BeB⁸⁺ at a bond length of 3, lowest δ state: a lower bound from the local energy, built term by term

An electron moves around two fixed nuclei on the z axis: A, of charge 5, at z = −1.5, and B, of charge 4, at z = 1.5. The boron nucleus is A, not B. The electron's distances are a from A and b from B. E is the lowest level with angular momentum 2 about the z axis. In atomic units, without the constant Coulomb energy between A and B,
  H = −∇²/2 + V, with V = −5/a − 4/b.
A large variational calculation gives E ≈ −2.66409 (computed), and the continuum for this symmetry starts at 0. The task is to prove a lower bound without a basis set.

Use the prolate spheroidal coordinates λ = (a + b)/3 and μ = (a − b)/3, and let p = λ² − μ², so that λ ≥ 1, −1 ≤ μ ≤ 1 and V = 2μ/(3p) − 6λ/p. The lowest state is unique and has no nodes beyond those that its symmetry forces, so it is χ times a function of λ and μ, where χ = (x + iy)². As ∇²χ = 0, ∇²(χf) = χΔf, where Δf = ∇²f + 2∇χ·∇f/χ. Then
  |∇λ|² = 4(λ² − 1)/(9p), |∇μ|² = 4(1 − μ²)/(9p), ∇λ·∇μ = 0, Δλ = 8λ/(3p), Δμ = −8μ/(3p).

The local energy of φ = χ exp(−S) is
  W = Hφ/φ = V + ΔS/2 − |∇S|²/2.
For any state ψ of this form, integration by parts gives ⟨ψ|H − W|ψ⟩ = ∫|∇ψ − ψ∇φ/φ|²/2 ≥ 0, so E ≥ inf W (Barta's inequality). Here S must be finite inside the region. It may have cusps, but no kink across a surface, which would add a delta function to W. W is concave in the coefficients of S, so optimizing them is a convex problem with one constraint for each configuration, and only a few constraints are active. Adding a multiple of f to S changes W at the rate Δf/2 − ∇S·∇f. It can raise the best bound by at most its coefficient times the sum of these rates, weighted by the active constraints' Lagrange multipliers. Limits are for ε → 0⁺. Where W diverges, the constraint is that its leading coefficient is not negative, and the rates are those of that coefficient. The rates use the printed coefficients. Multipliers and optimized values are only computed. The multipliers add up to 1, apart from those where W diverges, and negligible ones are left out. “Proved” means that W ≥ the bound, with its denominators cleared, was verified rigorously for all configurations by Bernstein subdivision. Proved bounds are rounded down, and the gaps and their percentages come from the bounds and E as printed.

Start with S = αλ + βμ, for which
  W = −2α²(λ² − 1)/(9p) − 2β²(1 − μ²)/(9p) + 2(2α − 9)λ/(3p) + 2(1 − 2β)μ/(3p).
With β = 0.5 and α = 4.5, E ≥ −4.5 is proved, which leaves a gap of 1.8 to the computed E.
At the optimum, the active constraints are:
  (1) λ = 2, μ = 1 (on the axis, 1.5 from B): W = −2α²/9 + 8α/9 − 4β/9 − 34/9, multiplier 1
  (2) λ = 1, μ = ε − 1 (at A): εW → 2α/3 + 2β/3 − 10/3, multiplier 1.2
  (3) λ = 1 + ε, μ = 1 (at B): εW → 2α/3 − 2β/3 − 8/3, multiplier 0.5
Constraint (1) lies on μ = 1, where
  W = −2α²/9 + 2(1 − 2β)/(3(λ² − 1)) + 2(2α − 9)λ/(3(λ² − 1)).

Each new term comes from a scan of simple ones, with constants sized from the variational wave function. Every candidate in turn is added, with all the coefficients roughly optimized, and one is picked by how much of the gap it closes, with a penalty for a long Δf. The other candidates shown are sampled afterwards, favouring those that gain, but leaving out any that beat it or nearly tie. Pairs of the candidates shown are tried too, though some may be skipped. A pair is kept only if it looks clearly better than those tried that include the term picked and have no tiny coefficient. The search also tries dropping a term that it added earlier, or changing any constant in it. These tries are reported only when they are adopted.

Round 1. About 25 candidates are tried for a term γf, including these:
  f = μ²/(5 + λ), Δf = (8(1 − 7μ²)/(5 + λ) − 24λμ²/(5 + λ)² + 8μ²(λ² − 1)/(5 + λ)³)/(9p).
  f = 1/(2 + μ), Δf = (24μ/(2 + μ)² + 8(1 − μ²)/(2 + μ)³)/(9p).
  f = 1/(3 + μ), Δf = (24μ/(3 + μ)² + 8(1 − μ²)/(3 + μ)³)/(9p).
One more from the sample is left out, because its weighted sum of rates is unreliable.
With all the coefficients optimized again:
  f | rates at (1), (2), (3) | weighted sum | best γ | bound
  μ²/(5 + λ) | −0.10, −0.24, −0.24 | −0.51 | −6.2 | −2.74
  1/(2 + μ) | 0.049, −0.67, 0.074 | −0.72 | −6.6 | −2.93
  1/(3 + μ) | 0.028, −0.17, 0.042 | −0.16 | −25 | −2.84
Keep μ²/(5 + λ), so that S = αλ + βμ + γμ²/(5 + λ).
With γ = −6, β = 0.67 and α = 3.05, E ≥ −2.74 is proved, which leaves a gap of 0.076.
At the optimum, the active constraints are:
  (1) λ = 1.53, μ = −0.5 (1.5 from A): multiplier 0.87
  (2) λ = 2.1, μ = 1 (on the axis, 1.7 from B): multiplier 0.13

Round 2. About 25 candidates are tried for a term δf, including these:
  f = ln(λ), Δf = 4(1/λ² + 5)/(9p).
  f = λμ, Δf = 0.
  f = μ²/(0.5 + λ), Δf = (8(1 − 7μ²)/(0.5 + λ) − 24λμ²/(0.5 + λ)² + 8μ²(λ² − 1)/(0.5 + λ)³)/(9p).
  f = 1/(3 + μ).
  f = μ²/(2 + λ), Δf = (8(1 − 7μ²)/(2 + λ) − 24λμ²/(2 + λ)² + 8μ²(λ² − 1)/(2 + λ)³)/(9p).
  f = ln(0.5 + λ), Δf = (24λ/(0.5 + λ) − 4(λ² − 1)/(0.5 + λ)²)/(9p).
The rates are left out, because not all their weighted sums are reliable.
With all the coefficients optimized again:
  f | best δ | bound
  ln(λ) | −0.26 | −2.731
  λμ | −0.10 | −2.732
  μ²/(0.5 + λ) | 0.75 | −2.725
  1/(3 + μ) | 5.7 | −2.720
  μ²/(2 + λ) | 4.3 | −2.726
  ln(0.5 + λ) | −0.40 | −2.732
Keep 1/(3 + μ), so that S = αλ + βμ + γμ²/(5 + λ) + δ/(3 + μ).
With δ = 6, γ = −7.7, β = 1.44 and α = 3.03, E ≥ −2.722 is proved, which leaves a gap of 0.058.
At the optimum, the active constraints are:
  (1) λ = 1.46, μ = −0.42 (1.6 from A): multiplier 0.75
  (2) λ = 2.2, μ = 1 (on the axis, 1.8 from B): multiplier 0.13
  (3) λ = 2.2, μ = −1 (on the axis, 1.8 from A): multiplier 0.12
Constraint (3) lies on μ = −1, where
  W = −8γ/(3(5 + λ)(λ² − 1)) − 4γλ/(3(5 + λ)²(λ² − 1)) + 4γ/(9(5 + λ)³) + (4β − δ − 2)/(3(λ² − 1)) + 2(2α − 9)λ/(3(λ² − 1)) − 2(α − γ/(5 + λ)²)²/9.

Round 3. Try other constants in the term μ²/(5 + λ), written as μ²/(k + λ):
  k = 1: −2.772
  k = 2: −2.750
  k = 10: −2.706
  k = 30: −2.701
Keep k = 30, so that S = αλ + βμ + γμ²/(30 + λ) + δ/(3 + μ).
With δ = 9, γ = −39.7, β = 1.83 and α = 3.06, E ≥ −2.703 is proved, which leaves a gap of 0.039.
At the optimum, the active constraints are:
  (1) λ = 1.57, μ = −0.41 (1.7 from A): multiplier 0.8
  (2) λ = 1.64, μ = 0.67 (1.5 from B): multiplier 0.12
  (3) λ = 1.8, μ = −1 (on the axis, 1.2 from A): multiplier 0.08

Round 4. About 25 candidates are tried for a term ηf, including these:
  f = ln(10 + λ² − μ²), Δf = (16(λ² − μ² − λ⁴ + μ⁴)/(10 + λ² − μ²)² − 8(2 − 7λ² − 7μ²)/(10 + λ² − μ²))/(9p).
  f = ln(λ).
  f = μ²/(0.5 + λ).
  f = μ⁴/λ², Δf = 8(2μ²/λ² − μ⁴/λ⁴ − 7μ⁴/λ²)/(3p).
  f = λμ.
With all the coefficients optimized again:
  f | rates at (1), (2), (3) | weighted sum | best η | bound
  ln(10 + λ² − μ²) | 0.011, 0.028, 0.024 | 0.014 | 1.2 | −2.689
  ln(λ) | −0.031, −0.096, −0.24 | −0.056 | −0.35 | −2.683
  μ²/(0.5 + λ) | 0.084, −0.14, −0.42 | 0.017 | 0.29 | −2.698
  μ⁴/λ² | 0.070, −0.010, −0.50 | 0.015 | no gain (meaning under about 1% of what is left to gain)
  λμ | −0.028, −0.60, 1.4 | 0.018 | no gain
Keep ln(λ), so that S = αλ + βμ + γμ²/(30 + λ) + δ/(3 + μ) + η ln(λ).
With η = −0.35, δ = 8, γ = −38.2, β = 1.703 and α = 3.287, E ≥ −2.6837 is proved, which leaves a gap of 0.020.
At the optimum, the active constraints are:
  (1) λ = 1.53, μ = −0.42 (1.7 from A): multiplier 0.65
  (2) λ = 1.87, μ = 0.71 (1.7 from B): multiplier 0.16
  (3) λ = 2.24, μ = −1 (on the axis, 1.9 from A): multiplier 0.14
  (4) λ = 1, μ = −0.36 (between A and B, 0.96 from A): multiplier 0.05
Constraint (4) lies on λ = 1, where
  W = 4γ/279 + 2(2α + 2η − 9)/(3(1 − μ²)) + 2(1 − 2β)μ/(3(1 − μ²)) − 84γμ²/(961(1 − μ²)) + 4δμ/(3(1 − μ²)(3 + μ)²) + 4δ/(9(3 + μ)³) − 2(β + 2γμ/31 − δ/(3 + μ)²)²/9.

Round 5. Try other constants in the term μ²/(30 + λ), written as μ²/(k + λ):
  k = 5: −2.7180
  k = 10: −2.6982
  k = 100: −2.6790
  k = 200: −2.6785
Keep k = 200, so that S = αλ + βμ + γμ²/(200 + λ) + δ/(3 + μ) + η ln(λ).
With η = −0.38, δ = 8.5, γ = −246, β = 1.755 and α = 3.313, E ≥ −2.6793 is proved, which leaves a gap of 0.015.
At the optimum, the active constraints are:
  (1) λ = 1.68, μ = −0.41 (1.9 from A): multiplier 0.69
  (2) λ = 1.74, μ = 0.65 (1.6 from B): multiplier 0.15
  (3) λ = 1.83, μ = −1 (on the axis, 1.2 from A): multiplier 0.08
  (4) λ = 1, μ = −0.4 (between A and B, 0.90 from A): multiplier 0.08

Round 6. About 15 candidates are tried for a term ζf, including these:
  f = ln(0.1 + μ²), Δf = (8(1 − 7μ²)/(0.1 + μ²) + 16(μ⁴ − μ²)/(0.1 + μ²)²)/(9p).
  f = μ²/(5 + λ).
  f = λ², Δf = 8(7λ² − 1)/(9p). It makes ε²W → −8ζ²/9 at λ = 1/ε + 1, μ = 0, so ζ = 0.
  f = λμ.
  f = 1/(1.2 + μ), Δf = (24μ/(1.2 + μ)² + 8(1 − μ²)/(1.2 + μ)³)/(9p).
  f = ln(3 + λ² − μ²), Δf = (16(λ² − μ² − λ⁴ + μ⁴)/(3 + λ² − μ²)² − 8(2 − 7λ² − 7μ²)/(3 + λ² − μ²))/(9p).
One more from the sample is left out, because its weighted sum of rates is unreliable.
With all the coefficients optimized again:
  f | rates at (1), (2), (3), (4) | weighted sum | best ζ | bound
  ln(0.1 + μ²) | −0.13, −0.83, −1.0, −0.33 | −0.32 | −0.010 | −2.6756
  μ²/(5 + λ) | 0.022, −0.038, −0.16, 0.070 | 0.0023 | 0.24 | −2.6781
  λμ | 0.038, −0.62, 1.4, −0.66 | −0.0076 | no gain
  1/(1.2 + μ) | 0.28, 0.099, −14, 0.90 | −0.84 | −0.029 | −2.6721
  ln(3 + λ² − μ²) | −0.085, −0.071, −0.044, 0.70 | −0.017 | −0.034 | −2.6779
Keep 1/(1.2 + μ), so that S = αλ + βμ + γμ²/(200 + λ) + δ/(3 + μ) + η ln(λ) + ζ/(1.2 + μ).
With ζ = −0.03, η = −0.38, δ = 14, γ = −288.4, β = 2.354 and α = 3.307, E ≥ −2.6722 is proved, which leaves a gap of 0.0081.

So far, S = 3.307λ + 2.354μ − 288.4μ²/(200 + λ) + 14/(3 + μ) − 0.38 ln(λ) − 0.03/(1.2 + μ)
gives E ≥ −2.6722. The gap is 0.44% of the first one, and 0.30% of the binding energy. Optimized, all the terms give −2.6721, and leaving out one that was added earlier would give:
  without μ²/(200 + λ): −2.801
  without 1/(3 + μ): −2.702
  without ln(λ): −2.694

The search went further. Those steps are left out, as each gained little or was not proved, but they did lead to a better bound. The best one proved is E ≥ −2.6714, which leaves a gap of 0.0073, and comes from
  S = 3.306λ + 2.133μ − 269.5μ²/(200 + λ) + 12/(3 + μ) − 0.38 ln(λ) − 0.02/(1.2 + μ) − 0.004 ln(0.1 + μ²).